Is Seidl's plan optimal for three electrons with a softened Coulomb repulsion?

On a continuous line, the unit cells from x = 0 to 10 have constant densities ρ = A 0.1, B 0.2, C 0.3, D 0.4, E 0.5, F 0.5, G 0.4, H 0.3, J 0.2, K 0.1. Pairs at distance d repel with w = 1/√(d² + 12.25). V is the least mean repulsion of any plan, a joint distribution of the 3 positions with density ρ.

Bounds on V are rounded outwards (lower ones down, upper ones up), and percentages come from the printed numbers. Numbers after “at least” are rounded down, and those after “within” up, as is the constant κ.

With ∫xρ = 15 and ∫x²ρ = 90.00, the mean d² of a pair is at most (90.00 − 225/3) = 15.0, which would need a fixed centre of mass. As w is falling and convex in d², V ≥ 0.574.

The running totals of ρ are 0.1, 0.3, 0.6, 1, 1.5, 2, 2.4, 2.7, 2.9, 3. Seidl's plan puts particles where they reach t, t + 1 and t + 2, for t uniform in (0, 1), moving linearly through
t | positions | repulsion, at the unrounded positions
0 | 0, 4, 6 | 0.580
0.1 | 1, 4.2, 6.25 | 0.616
0.3 | 2, 4.6, 6.75 | 0.642
0.4 | 2.33, 4.8, 7 | 0.647
0.5 | 2.67, 5, 7.33 | 0.647
0.6 | 3, 5.2, 7.67 | 0.647
0.7 | 3.25, 5.4, 8 | 0.642
0.9 | 3.75, 5.8, 9 | 0.616
1 | 4, 6, 10 | 0.580
Integrating over t gives V ≤ 0.6293877. The plan would be optimal if w were convex in d, but w is concave below d ≈ 2.47. The tangent at d = 4.46 stays under w down to 0, and using it on that stretch makes w convex and gives V ≥ 0.6128592. The two differ because neighbours come within 2.00.

A plan on cell centres becomes a continuous one, with the same distances, when all particles slide together across their cells. This one gives V ≤ 0.6285:
probability | cells | d | repulsion, rounded
0.1 | AEG | 4, 6, 2 | 0.18814 + 0.14396 + 0.24807 = 0.58017
0.2 | BFG | 4, 5, 1 | 0.18814 + 0.16385 + 0.27472 = 0.62671
0.1 | CEH | 2, 5, 3 | 0.24807 + 0.16385 + 0.21693 = 0.62885
0.1 | CFG | 3, 4, 1 | 0.21693 + 0.18814 + 0.27472 = 0.67979
0.1 | CFH | 3, 5, 2 | 0.21693 + 0.16385 + 0.24807 = 0.62885
0.1 | DEH | 1, 4, 3 | 0.27472 + 0.18814 + 0.21693 = 0.67979
0.2 | DEJ | 1, 5, 4 | 0.27472 + 0.16385 + 0.18814 = 0.62671
0.1 | DFK | 2, 6, 4 | 0.24807 + 0.14396 + 0.18814 = 0.58017

For a lower bound, take any plan and round each coordinate up or down at random, independently and without bias, to a mesh of spacing h. That adds a variance of h²/6 on average, so if w″ ≤ κ the repulsion rises by at most κh²/6 for each pair, or κh²/2 in all. Here w″ peaks at d² = 18.375, and κ = 0.00473 suffices. Whatever the plan, each cell's weight goes equally to its ends, giving node occupations m. So for any potential u on the nodes, the rounded plan costs at least the mesh bound, Σmu + min(repulsion − Σu), minimized over all their configurations. For h = 1, with an optimal u rounded:
x = 0, 1, 2, 3, 4, 5, 6, 7, 8, 9, 10: m = 0.05, 0.15, 0.25, 0.35, 0.45, 0.5, 0.45, 0.35, 0.25, 0.15, 0.05; u = 0, 0.0428, 0.0915, 0.1469, 0.1846, 0.1891, 0.1846, 0.1469, 0.0915, 0.0428, 0
Rounded down, Σmu is 0.42211 and the minimum is 0.20130, with particles at 2, 6 and 6.

Finer meshes, with upper bounds from sliding plans across cells of side h (the best of which stands for V in gap/V), give
h | nodes | mesh bound | κh²/2, rounded up | V ≥ | V ≤ | gap/V | time
1 | 11 | 0.6234 | 0.0024 | 0.6210 | 0.6285 | 1.2% | 0.01 s
1/2 | 21 | 0.62540 | 0.00060 | 0.62480 | 0.62670 | 0.30% | 0.01 s
1/4 | 41 | 0.62586 | 0.00015 | 0.62571 | 0.62620 | 0.078% | 0.02 s
1/8 | 81 | 0.625972 | 0.000037 | 0.625935 | 0.626060 | 0.020% | 0.1 s
1/16 | 161 | 0.6260041 | 0.0000093 | 0.6259948 | 0.6260239 | 0.0046% | 0.4 s
1/32 | 321 | 0.6260107 | 0.0000024 | 0.6260083 | 0.6260161 | 0.0012% | 2 s

In the finest mesh plan, particles come as close as 0.031, and the centre of mass has variance 0.39, against 0.77 in Seidl's. A particle's mean distance to its nearest neighbour, by its cell, is (uncertified)
cell | A | B | C | D | E | F | G | H | J | K
Seidl's plan | 3.60 | 2.90 | 2.40 | 2.10 | 2.13 | 2.13 | 2.10 | 2.40 | 2.90 | 3.60
mesh plan | 4.04 | 3.89 | 2.73 | 1.25 | 1.41 | 1.41 | 1.25 | 2.73 | 3.89 | 4.04

The best of these bounds are 0.6260083 ≤ V ≤ 0.6260161, so Seidl's plan is too high by at least 0.53%. Changing the range in w = 1/√(d² + s), and taking the better of the mesh h = 1/16 and the bounds from Seidl's plan:
s | V ≥ | V ≤ | Seidl's plan | which is
1 | 0.9567 | 0.9568 | 0.9568 | optimal, as the tangent at d = 1.28 leaves w unchanged at all its distances
4 | 0.816712 | 0.816749 | 0.816749 | within 0.0046%, but not proved optimal
30.25 | 0.4603 | 0.4604 | 0.4653 | too high by at least 1.0%
110.25 | 0.269509 | 0.269513 | 0.271115 | too high by at least 0.59%